The saturation field of the spin-½ Heisenberg comb

Each cell n ∈ ℤ has spins aₙ and bₙ of length ½ (ħ = 1), and

H = H₀ − h Sᶻ_total, with H₀ = Σₙ [aₙ·aₙ₊₁ + aₙ·bₙ].

Bracket h_sat, the least h at which the polarized state is a ground state.

Upper bounds are rounded up.

The polarized state has ⟨H₀⟩ = 0.5 per cell. A magnon (one spin lowered by a step) of momentum k costs an eigenvalue of h + T, where the Hermitian matrix T has

T_aa = −1.5 + cos k, T_bb = −0.5, T_ab = 0.5.

With u = cos k, det(h + T) = h² + uh − 2h − 0.5u + 0.5. This is h(h − 1) at k = 0 and h² − 3h + 1 at k = π. Over all k, the largest root in h occurs at k = π. Below it a magnon lowers the energy, so h_sat ≥ h₁ = (3 + √5)/2 ≈ 2.61803.

For each spin let ν = ½ − Sᶻ and β = S⁺. Then, summing the quadratic form over sites, H = const + β†(h + T)β + V, with

V = Σₙ [ν(aₙ)ν(aₙ₊₁) + ν(aₙ)ν(bₙ)].

Every part is nonnegative at h₁, so h_sat = h₁ exactly.

For comparison, H is the sum of the translates of

K = a₁·a₂ + a₁·b₁ − h[(1/2) (aᶻ₁ + aᶻ₂) + bᶻ₁],

whose polarized state lies below all its states with 1, 2 and 3 magnons beyond h ≈ 2.781, 1.094 and 0.000, so h_sat ≤ 2.781. Adding to K the best terms that cancel between translates gives 2.61804.

With coupling g on aₙ·bₙ, the cluster b₁…b₃ confirms each h₁ as h_sat to 0.00001:

g | h₁ | reached at
−1 | (1 + √5)/2 ≈ 1.6180 | k = π
0.25 | (9 + √65)/8 ≈ 2.1328 | k = π
0.5 | (5 + √17)/4 ≈ 2.2808 | k = π
1.5 | 3 | k = π
2 | 2 + √2 ≈ 3.4142 | k = π
3 | (5 + √13)/2 ≈ 4.3028 | k = π